Completing the square for a linear-plus-quadratic potential in three dimensions

(a) A particle in three dimensions has H = −∇² + V with V = r²/2 + 9r (ħ²/2m = 1). E₀ is its lowest energy with angular momentum ℓ = 3. Bound E₀ from below by factorizing H, and from above by a trial state.
(b) As in (a), with V = 2r² + 9r.
(c) As in (a), with V = 4r² + 9r.

Bounds are rounded outwards (lower ones down, upper ones up). Gaps, and the percentages by which bounds miss, come from the rounded numbers as printed.

(a) Writing ψ = r³Yf(r), with Y a spherical harmonic, makes f a radial function in 9 dimensions, with ∇²f = f″ + 8f′/r and weight r⁸.

For real W(r), integrating ‖f′ + Wf‖² by parts gives H = A†A + U, with A = d/dr + W and U = V + div W − W², where div W = W′ + 8W/r (it is enough to treat f that vanish near r = 0). As A†A ≥ 0, E₀ ≥ inf U, and a number lies under U if the difference can be written with no negative term.

With W = a, U = r²/2 + 9r − a² + 8a/r, and inf U is largest near a = 2.75. For W = 3,
  div W = 24/r and W² = 9
  U = r²/2 + 9r − 9 + 24/r
  r(U − 108/5) = r³/2 + 9r² − 153r/5 + 24 = (r − 3/2)²(r/2 + 813/80) + (27/80)(r − 11/6)² ≥ 0
so E₀ ≥ 108/5 = 21.6.

With W = br + a, U = (1/2 − b²)r² + (9 − 2ab)r + 9b − a² + 8a/r, and inf U is largest near a = 1.73 and b = 0.708. For W = 2r/3 + 5/3,
  div W = 6 + 40/(3r) and W² = 4r²/9 + 20r/9 + 25/9
  U = r²/18 + 61r/9 + 29/9 + 40/(3r)
  r(U − 67/3) = r³/18 + 61r²/9 − 172r/9 + 40/3 = (r − 4/3)²(r/18 + 149/54) + (25/6)(r − 64/45)² ≥ 0
so E₀ ≥ 67/3 > 22.333.

Upper bound. The mean energy of any trial state is at least E₀. The state f = e^(−a²r²/2) has ⟨rⁿ⁺²⟩/⟨rⁿ⟩ = (n + 9)/(2a²) and ⟨r⟩ = 128/(35√π·a), and kinetic energy 9a²/2. So ⟨H⟩ = 9a²/2 + 9/(4a²) + 1152/(35√π·a), which has a minimum near a = 1.35, and a = 4/3 gives E₀ ≤ 8 + 81/64 + 864/(35√π) < 23.194.

So 22.333 ≤ E₀ ≤ 23.194, a gap of 3.7% of the height above the bottom of the well. Numerically (uncertified) E₀ ≈ 23.1708. On the same scale the lower bounds 21.600 and 22.333 miss it by 6.8% and 3.6%, and the upper by 0.10%. In the numerical state, and for the last W, ⟨A†A⟩ makes up 12% of E₀ − 67/3 and ⟨U − 67/3⟩ the other 88%.

(b) With W = a, U = 2r² + 9r − a² + 8a/r, and inf U is largest near a = 3.05. For W = 3,
  div W = 24/r and W² = 9
  U = 2r² + 9r − 9 + 24/r
  r(U − 1227/50) = 2r³ + 9r² − 1677r/50 + 24 = (r − 13/10)²(2r + 71/5) + 1/500 ≥ 0
so E₀ ≥ 1227/50 = 24.54.

With W = br + a, U = (2 − b²)r² + (9 − 2ab)r + 9b − a² + 8a/r, and inf U is largest near a = 1.20 and b = 1.41. For W = 7r/5 + 6/5,
  div W = 63/5 + 48/(5r) and W² = 49r²/25 + 84r/25 + 36/25
  U = r²/25 + 141r/25 + 279/25 + 48/(5r)
  r(U − 1297/50) = r³/25 + 141r²/25 − 739r/50 + 48/5 = (1/25)r(r − 1)² + (143/25)(r − 57/44)² + 3/4400 ≥ 0
so E₀ ≥ 1297/50 = 25.94.

Upper bound. The state f = e^(−a²r²/2) has ⟨rⁿ⁺²⟩/⟨rⁿ⟩ = (n + 9)/(2a²) and ⟨r⟩ = 128/(35√π·a), and kinetic energy 9a²/2. So ⟨H⟩ = 9a²/2 + 9/a² + 1152/(35√π·a), which has a minimum near a = 1.50, and a = 3/2 gives E₀ ≤ 81/8 + 4 + 768/(35√π) < 26.505.

So 25.940 ≤ E₀ ≤ 26.505, a gap of 2.1% of the height above the bottom of the well. Numerically (uncertified) E₀ ≈ 26.4923. On the same scale the lower bounds 24.540 and 25.940 miss it by 7.4% and 2.1%, and the upper by 0.048%. In the numerical state, and for the last W, ⟨A†A⟩ makes up 6% of E₀ − 1297/50 and ⟨U − 1297/50⟩ the other 94%.

(c) With W = a, U = 4r² + 9r − a² + 8a/r, and inf U is largest near a = 3.34. For W = 3,
  div W = 24/r and W² = 9
  U = 4r² + 9r − 9 + 24/r
  r(U − 137/5) = 4r³ + 9r² − 182r/5 + 24 = 4r(r − 6/5)² + (93/5)(r − 17/15)² + 41/375 ≥ 0
so E₀ ≥ 137/5 = 27.4.

With W = br + a, U = (4 − b²)r² + (9 − 2ab)r + 9b − a² + 8a/r, and inf U is largest near a = 0.940 and b = 2.00. For W = 2r + 1,
  div W = 18 + 8/r and W² = 4r² + 4r + 1
  U = 5r + 17 + 8/r
  r(U − 237/8) = 5r² − 101r/8 + 8 = 5(r − 101/80)² + 39/1280 ≥ 0
so E₀ ≥ 237/8 = 29.625.

Upper bound. The state f = e^(−a²r²/2) has ⟨rⁿ⁺²⟩/⟨rⁿ⟩ = (n + 9)/(2a²) and ⟨r⟩ = 128/(35√π·a), and kinetic energy 9a²/2. So ⟨H⟩ = 9a²/2 + 18/a² + 1152/(35√π·a), which has a minimum near a = 1.65, and a = 5/3 gives E₀ ≤ 25/2 + 162/25 + 3456/(175√π) < 30.122.

So 29.625 ≤ E₀ ≤ 30.122, a gap of 1.7% of the height above the bottom of the well. Numerically (uncertified) E₀ ≈ 30.1088. On the same scale the lower bounds 27.400 and 29.625 miss it by 9.0% and 1.6%, and the upper by 0.044%. In the numerical state, and for the last W, ⟨A†A⟩ makes up 5% of E₀ − 237/8 and ⟨U − 237/8⟩ the other 95%.